Cutting the cation of [5]helicene into fragments: lower bounds in the Hubbard model

The neutral parent is C₂₂H₁₄, with the SMILES c1ccc2c(c1)ccc1ccc3ccc4ccccc4c3c12. Its 22 carbons, numbered in that order, have one π orbital each, and the 26 bonds are 1–2–3–4–5–6, 7–8–…–22, 1–6, 4–22, 5–7, 9–22, 12–21 and 15–20. The Hamiltonian is H = −t Σ hᵢⱼ + U Σ nᵢ↑nᵢ↓, where hᵢⱼ = Σσ (c†ᵢσ cⱼσ + h.c.) hops along a bond. Here t = 1 and U = 3, so energies are in units of t.

We bound E₀, the lowest energy of this finite lattice model with 21 π electrons, using interacting pieces of at most six atoms.

Bounds are rounded outwards (lower ones down, upper ones up), unless marked “about”. Gaps and percentages come from the printed numbers.

From above, the best determinant found gives −15.808 and a matrix-product state of bond dimension 300 gives E₀ ≤ −18.449, with a hopping energy of −27.3. For a lower bound, put xᵢ = nᵢ − 1 and qᵢ = xᵢ²/2. Since Σxᵢ = −1, the on-site terms equal 3Σqᵢ − 1.5, and any multiple μ(Σxᵢ + 1) can be subtracted. If H is cut into pieces, E₀ is at least the sum of their lowest eigenvalues, each taken over all electron numbers N and spins S (Anderson's bound).

Start with the hexagons. Each term is shared equally among those of the five pieces that contain it. Here μ = −1.2, which leaves a constant of −0.3. Like pieces share a row.

piece | how many | N, S | energy ≥
−(h₁₂ + h₁₆ + h₂₃ + h₃₄ + h₅₆) − 0.5h₄₅ + 3(q₁ + q₂ + q₃ + q₆) + 1.5(q₄ + q₅) + 1.2(x₁ + x₂ + x₃ + x₆) + 0.6(x₄ + x₅) | 2 | 5, 1/2 | −4.480
−0.5(h₄₅ + h₉,₂₂) − (h₄,₂₂ + h₅₇ + h₇₈ + h₈₉) + 1.5(q₄ + q₅ + q₉ + q₂₂) + 3(q₇ + q₈) + 0.6(x₄ + x₅ + x₉ + x₂₂) + 1.2(x₇ + x₈) | 3 | 6, 0 | −4.480

So E₀ ≥ −0.3 − 2×4.480 − 3×4.480 = −22.700. The pieces' ground states disagree: ⟨h₄₅⟩ is 0.46 in {1, 2, 3, 4, 5, 6} but 0.69 in {4, 5, 7, 8, 9, 22} (the symmetry-averaged trial state has 0.99). Moving a little of a term to the piece where it contributes the higher energy raises the sum.

The next table tunes the shares, then adds a free-electron piece that spans the whole graph (its minimum is −Σ|one-electron levels|), and then lets overlapping pieces trade terms Sᵢ·Sⱼ, xᵢxⱼ and longer hops that cancel in the sum. Each entry has its own tuned μ.

pieces | how many | atoms in each | equal | tuned | free piece | trades | gap/hopping energy | seconds
bonds | 26 | 2 | −37.53 | −37.34 | −27.12 | −27.12 | 32% | 2.6
stars (an atom and its neighbours) | 22 | 3–4 | −23.83 | −22.14 | −22.13 | −21.88 | 13% | 3.4
connected triples | 38 | 3 | −26.38 | −25.11 | −23.59 | −23.18 | 17% | 6.5
hexagons | 5 | 6 | −22.65 | −22.64 | −21.54 | −21.27 | 10% | 11
connected sets of four | 65 | 4 | −26.38 | −21.64 | −21.64 | −20.90 | 9.0% | 44
bonds with all their neighbours | 26 | 4–6 | −23.70 | −21.35 | −21.34 | −20.25 | 6.6% | 69

For the bonds with all their neighbours, the three steps remove 45%, 0.2% and 21% of the equal shares' gap. The connected sets of four end above the hexagons, although the latter have up to six atoms. Without the free piece, the tuned bonds do worse than simply dropping U, which gives about −30.40.

Here is a whole certificate on the hexagons, with the shares from the column “free piece” rounded. Here μ = −1, which leaves a constant of −0.5. Copies are images under the twofold symmetry of H. A piece's slack is its mean in the symmetry-averaged trial state less its bound.

piece | copies | N, S | energy ≥ | slack
−h₁₂ − 0.95(h₁₆ + h₂₃) − 0.7h₃₄ − 0.35h₄₅ − 0.75h₅₆ + 3(q₁ + q₂ + q₃ + q₆) + 2q₄ + 1.65q₅ + x₁ + 0.95(x₂ + x₃ + x₆) + 0.55x₄ + 0.5x₅ | 2 | 5, 1/2 | −3.323 | 0.310
−0.3(h₄₅ + h₉,₂₂) − 0.35h₄,₂₂ − 0.7(h₅₇ + h₈₉) − 0.9h₇₈ + q₄ + 1.35q₅ + 3(q₇ + q₈) + 1.5q₉ + 1.65q₂₂ + 0.4x₄ + 0.5(x₅ + x₉) + 0.95(x₇ + x₈) + 0.45x₂₂ | 2 | 6, 0 | −2.250 | 0.524
−0.7(h₉,₁₀ + h₁₁,₁₂) − 0.3(h₉,₂₂ + h₁₂,₂₁ + h₂₁,₂₂) − 0.9h₁₀,₁₁ + 1.5(q₉ + q₁₂) + 3(q₁₀ + q₁₁) + 1.35(q₂₁ + q₂₂) + 0.5(x₉ + x₁₂) + 0.95(x₁₀ + x₁₁) + 0.45(x₂₁ + x₂₂) | 1 | 5, 1/2 | −2.170 | 0.512
−0.05(h₁₆ + h₂₃ + h₁₆,₁₇ + h₁₈,₁₉) − 0.3(h₃₄ + h₅₇ + h₈₉ + h₉,₁₀ + h₁₁,₁₂ + h₁₂,₁₃ + h₁₄,₁₅ + h₁₉,₂₀) − 0.35(h₄₅ + h₁₅,₂₀) − 0.65(h₄,₂₂ + h₂₀,₂₁) − 0.25(h₅₆ + h₁₅,₁₆) − 0.1(h₇₈ + h₁₀,₁₁ + h₁₃,₁₄) − 0.4(h₉,₂₂ + h₁₂,₂₁) − 0.7h₂₁,₂₂ + 0.05(x₂ + x₃ + x₄ + x₆ + x₇ + x₈ + x₁₀ + x₁₁ + x₁₃ + x₁₄ + x₁₆ + x₁₈ + x₁₉ + x₂₀) + 0.1(x₂₁ + x₂₂) | 1 | free | −7.843 | 1.029

So E₀ ≥ −0.5 − 2×3.323 − 2×2.250 − 2.170 − 7.843 = −21.659. The slacks of all copies add up to 3.209, which is this certificate's gap up to rounding, and 33% of that lies in the piece on {4, 5, 7, 8, 9, 22} and its image. The best entry in the table of all the cuts gives −20.25 ≤ E₀ ≤ −18.449.